Bounds on the spin states of a linear bridge between formally t₂g³ and t₂g⁵ ions

The cluster has eight orbitals and 12 electrons, with model parameters in eV:
- ion A: orbitals xz, yz and xy at ε = −9.8; U = 5, J = 0.8
- ligand L: orbitals x and y at ε = 0; no interaction
- ion B: orbitals xz, yz and xy at ε = −15.5, with xz and yz raised by 1; U = 5, J = 0.8
Each atom has Σ εᵢnᵢ + U Σ nᵢ↑nᵢ↓, plus Kanamori's (U − 5J/2)nᵢnⱼ − 2J Sᵢ·Sⱼ + J(c†ᵢ↑c†ᵢ↓cⱼ↓cⱼ↑ + h.c.) for each pair of its orbitals. The hopping −t Σσ (c†ᵢσ cⱼσ + h.c.) has t = 0.7 for A(xz)–L(x), A(yz)–L(y), B(xz)–L(x) and B(yz)–L(y).

E(S) is this finite model's lowest energy with total spin S, measured from −62.1 eV, the rounded minimum without hopping. Which spin is lowest, and how much of the Hilbert space does a proof need?

Bounds are rounded outwards (lower ones down, upper ones up, after a tiny safety margin that can shift even round values). Unless stated otherwise, differences and percentages come from the printed numbers.

Write n(s) for an atom with n electrons and spin s. The atomic multiplets used below are
- A: 3(3/2) at −21.6; 3(1/2) at −19.2 and −17.6; 4(1) at −19.6; 4(0) at −18; 5(1/2) at −15
- L: 0 for any filling
- B: 4(1) at −40.4; 4(0) at −38.8 and −37.881; 5(1/2) at −40.5; 6(0) at −38

Sort the states of spin S into classes by the multiplet on each atom. If a state's parts have lengths xₖ, then ⟨H⟩ ≥ Σ fₖxₖ² − 2Σ τₖₗxₖxₗ, where fₖ is class k's atomic energy and τₖₗ, for l < k, is the norm of the hopping between two classes. So this comparison matrix's lowest eigenvalue bounds E(S) from below. H also conserves the parity of the electron count in each of {A(xz), L(x), B(xz)}, {A(yz), L(y), B(yz)}, A(xy) and B(xy), so each parity sector can have its own matrix, and E(S) is at least the least of their bounds. Numerically a lowest state lies in (even, odd, odd, even) for S = 1 and 2. There the matrix has 26 classes for S = 1 and seven classes for S = 2, of which the table lists the main ones.

class | A L B | f | τ to earlier rows, S = 1 | τ to earlier rows, S = 2 | x² at the bound, S = 1 | true weight
1 | 3(3/2) 4(0) 5(1/2) | 0 | – | – | 0.450 | 0.747
2 | 4(1) 3(1/2) 5(1/2) | 2 | 0.990 to 1 | 0.990 to 1 | 0.333 | 0.166
3 | 4(1) 4(0) 4(1) | 2.1 | 0.990 to 2 | 0.990 to 2 | 0.036 | 0.003
4 | 3(1/2) 4(0) 5(1/2) | 2.4 | 0.857 to 2 | no such state | 0.031 | 0.0003
5 | 3(3/2) 3(1/2) 6(0) | 2.5 | 0.700 to 1 | 0.700 to 1 | 0.039 | 0.058
6 | 4(0) 3(1/2) 5(1/2) | 3.6 | 0.857 to 4 | no such state | 0.006 | 0.00003
7 | 4(1) 4(0) 4(0) | 3.7 | 0.990 to 2 | no such state | 0.015 | 0.004
8 | 3(1/2) 4(0) 5(1/2) | 4 | 0.857 to 2, 0.495 to 6 | no such state | 0.012 | 0.00006
9 | 4(1) 2(0) 6(0) | 4.5 | 0.990 to 2, 0.990 to 5 | no such state | 0.024 | 0.012
10 | 4(1) 2(1) 6(0) | 4.5 | 0.990 to 2, 0.404 to 5 | 0.990 to 2, 0.700 to 5 | 0.018 | 0.003
11 | 4(1) 4(0) 4(0) | 4.619 | 0.848 to 2 | no such state | 0.008 | 0.0009
12 | 3(1/2) 3(1/2) 6(0) | 4.9 | 0.700 to 4, 0.700 to 9, 0.756 to 10 | no such state | 0.004 | 0.0004
13 | 5(1/2) 2(0) 5(1/2) | 6.6 | 0.857 to 2, 0.495 to 6 | no such state | 0.007 | 0.0001
14 | 5(1/2) 2(1) 5(1/2) | 6.6 | 0.990 to 2, 0.857 to 6 | 0.990 to 2 | 0.009 | 0.003
the rest | … | … | … | … | 0.008 | 0.002

With their entries unrounded, the whole matrices' lowest eigenvalues are at least −1.058 and −0.684. Next, keep all states below a cut in f. Alone they give an upper bound. Keeping their coupling to the rest, whose own block is replaced by floors from its comparison matrix, gives a lower bound. For S = 1 the cuts keep 2, 42, 156 and 300 of 378 states. The last row is a verified diagonalization, and the others took 0.8 s in all.

method | E(1) | E(2)
classes by charge alone | ≥ −0.951 | ≥ −0.687
classes by multiplet | ≥ −1.108 | ≥ −0.686
classes by multiplet and parity | ≥ −1.058 | ≥ −0.684
cut at 1 eV | [−1.058, 0.001] | [−0.684, 0.001]
cut at 3 eV | [−0.848, −0.550] | [−0.607, −0.559]
cut at 6 eV | [−0.672, −0.622] | [−0.607, −0.585]
cut at 10 eV | [−0.657, −0.656] | [−0.607, −0.606]
all states | [−0.6563, −0.6562] | [−0.6066, −0.6065]

For S = 1 the multiplet bound in the sector shown misses the last row's upper end by 0.4018 eV, or 61% of |E(1)|, which measures the gain from hopping. Making the true state's couplings between classes all negative accounts for <0.1% of the unrounded slack; that part is interference around loops of classes. Finer classes needn't help: for S = 1, splitting the charge classes by multiplet lowers the bound. The ground state is a triplet, as the same diagonalization puts the spins not shown at or above 0.37 eV, and the quintet is 49.6 to 49.8 meV higher. Given its upper bound, the rows down to the cut at 3 eV already exclude the other spin shown.

With every hopping scaled, the bound by multiplet and parity and a numerical eigenvector give these brackets.

factor | E(1) | E(2) | width/|E(1)|
0.25 | [−0.0446, −0.0427] | [−0.04300, −0.04244] | 4.4%
0.5 | [−0.199, −0.169] | [−0.1729, −0.1651] | 18%
1.5 | [−2.533, −1.420] | [−1.446, −1.236] | 78%
2 | [−4.235, −2.409] | [−2.345, −1.987] | 76%